Lehmann's bounds on two ³A₁ levels of He₄⁶⁺ (T shape, R = 1.25 bohr)

Two electrons move in the continuum around fixed nuclei: He(2), He(3) and He(4) are each a distance R from He(1), with He(2) and He(3) opposite and He(4) at right angles to them, where R = 1.25. In atomic units Ĥ = h₁ + h₂ + 1/r₁₂, with h = −∇²/2 − 2/r_He(1) − 2/r_He(2) − 2/r_He(3) − 2/r_He(4). Energies omit the nuclear repulsion, 3·4/1.25 + 2·4/1.768 + 4/2.5 ≈ 15.725. The point group is C2v, with He(1) at (0, 0, −0.31), He(2) at (0, 1.25, −0.31), He(3) at (0, −1.25, −0.31) and He(4) at (0, 0, 0.94). In the sector ³A₁ (totally symmetric), the levels are E₀ ≤ E₁ ≤ …, with each multiplet counted once. Enclose the lowest few together.

Energy bounds are rounded outwards (lower ones and ρ down, upper ones up), and certified gaps are rounded up. The height above E₀ and its percentage come from the printed bounds.

The states of h below −2.52 are counted by the eigenvalues above 1 of its Birman–Schwinger kernel. Expanding that in 1540 Sturmians, with a bound on the rest, shows that eigenvalue number 13 is at most 0.969, so there are only 12: 6×a₁ + 3×b₂ + 2×b₁ + a₂. Gaussian orbitals |i⟩ approximate those, and 2×b₂ + 2×b₁ + 3×a₁ + a₂ more, marked °, allow for correlation. Bounds on their residuals prove h ≥ Σ eᵢ|i⟩⟨i| − 2.52(1 − P), where P projects on all 20. These are the main ones used below, with their radius about the centre of charge, their mean inverse distance from each kind of centre (which shows where they sit) and their e:

orbital | √⟨r²⟩ | ⟨1/r_He(1)⟩ | ⟨1/r_He(2)⟩ | ⟨1/r_He(4)⟩ | e
1a₁ | 0.854 | 1.84 | 0.84 | 1.04 | −7.005
2a₁ | 1.17 | 0.99 | 0.70 | 1.89 | −5.378
3a₁ | 1.41 | 1.26 | 1.19 | 0.63 | −4.646
4a₁ | 1.7 | 0.84 | 0.62 | 0.69 | −3.313
5a₁ | 1.9 | 0.62 | 0.56 | 0.74 | −2.902
6a₁ | 2.3 | 0.63 | 0.45 | 0.71 | −2.623
7a₁° | 1.8 | 1.02 | 0.61 | 1.18 | −1.815

Without repulsion a configuration has its bare energy, the sum of its e. A state with an electron outside P is only known to lie above −7.005 − 2.52 = −9.525, a ceiling on every bound from these orbitals. Bazley's projection restores part of the repulsion: by Cauchy–Schwarz, 1/r₁₂ is at least the operator that is (Q r₁₂ Q)⁻¹ on a set Q of configurations and 0 elsewhere, so that replacement lowers every level.

Alone in Q, a configuration is lifted by 1/⟨r₁₂⟩, which is less than its true ⟨1/r₁₂⟩, while the others stay at their bare energies. The lowest few are:

sector | configuration | bare | ⟨r₁₂⟩ | bare + 1/⟨r₁₂⟩ | ⟨1/r₁₂⟩
³A₁ | 1a₁ 2a₁ | −7.005 − 5.378 = −12.383 | 1.537 | −11.73 | 0.736
³A₁ | 1a₁ 3a₁ | −7.005 − 4.646 = −11.651 | 1.561 | −11.01 | 0.724
³A₁ | 1a₁ 4a₁ | −7.005 − 3.313 = −10.318 | 1.766 | −9.75 | 0.663
³A₁ | 2a₁ 3a₁ | −5.378 − 4.646 = −10.024 | 1.803 | −9.47 | 0.632
³A₁ | 1a₁ 5a₁ | −7.005 − 2.902 = −9.907 | 1.957 | −9.40 | 0.591
³A₁ | 1a₁ 6a₁ | −7.005 − 2.623 = −9.628 | 2.276 | −9.19 | 0.527
³A₁ | 1a₁ 7a₁° | −7.005 − 1.815 = −8.820 | 1.800 | −8.26 | 0.721

That projection supplies a ρ ≤ Eₙ. Take the lowest n Ritz functions ψ of K correlated Gaussians, with upper bounds λ and residuals r = (Ĥ − λ)ψ. If their matrix of (Ĥ − x)(Ĥ − ρ) has k negative eigenvalues, then at least k levels lie between x and ρ, so Eₙ₋ₖ > x. That is Lehmann's bound. Even with half its kinetic energy, h is certified to stay above −9.5. So with T the electrons' kinetic energy and any s > 0, Ĥ + c ≥ (T + s)/2 for c = 19 + s/2. Dividing the product by Ĥ + c gives a weighted bound, in which (ρ + c)μ takes the place of ‖r‖² when x is near λ, for a certified μ ≥ 2⟨r|(T + s)⁻¹|r⟩. For comparison, "one by one" estimates the gap from applying that to single functions from the top down, each taking as its ρ the better of the result for the level above and Bazley's bound on it.

³A₁ has 9·8/2 (a₁⊗a₁) + 5·4/2 (b₂⊗b₂) + 4·3/2 (b₁⊗b₁) + 2·1/2 (a₂⊗a₂) = 53 configurations. With Q made from the lowest orbitals:

orbitals | size of Q | E₀ ≥ | E₁ ≥ | E₂ ≥
3 | 1 | −11.733 | −11.651 | −10.318
4 | 3 | −11.727 | −11.009 | −10.318
6 | 6 | −11.713 | −11.007 | −9.907
9 | 11 | −11.709 | −11.006 | −9.747
12 | 19 | −11.700 | −10.996 | −9.743
16 | 37 | −11.692 | −10.984 | −9.716
20 | 53 | −11.682 | −10.978 | −9.712

Take n = 2, ρ = −9.712, s = 5 and c = 21.5. In brackets is each Ritz value's gap to its weighted lower bound, with both rounded outwards:

K | λ₀ | λ₁ | seconds
8 | −11.534 (1.412) | −10.800 (2.015) | 0.6
16 | −11.621 (0.410) | −10.890 (0.743) | 1.3
32 | −11.650 (0.132) | −10.928 (0.221) | 2.4
64 | −11.659 (0.024) | −10.937 (0.048) | 6.3
128 | −11.6612 (0.0041) | −10.9397 (0.0073) | 21
256 | −11.66144 (0.00059) | −10.9400 (0.0012) | 78

At K = 256, the certified gaps compare with the estimates from the matrix's diagonal alone:

level | ‖r‖²/(ρ − λ) | unweighted gap | μ(ρ + c)/(ρ − λ) | weighted gap | one by one
E₀ | 0.455/1.94944 ≈ 0.23 | 0.24 | 9.63×10⁻⁵·11.788/1.94944 ≈ 0.00058 | 0.00059 | 0.0014
E₁ | 0.523/1.2280 ≈ 0.43 | 0.43 | 0.000118·11.788/1.2280 ≈ 0.0011 | 0.0012 | 0.0011

level | leading configurations (uncertified) | best enclosure | height above E₀
E₀ | 1a₁ 2a₁ 99% | [−11.66203, −11.66144] | —
E₁ | 1a₁ 3a₁ over 99% | [−10.9412, −10.9400] | [0.72024, 0.72203] (±0.12%)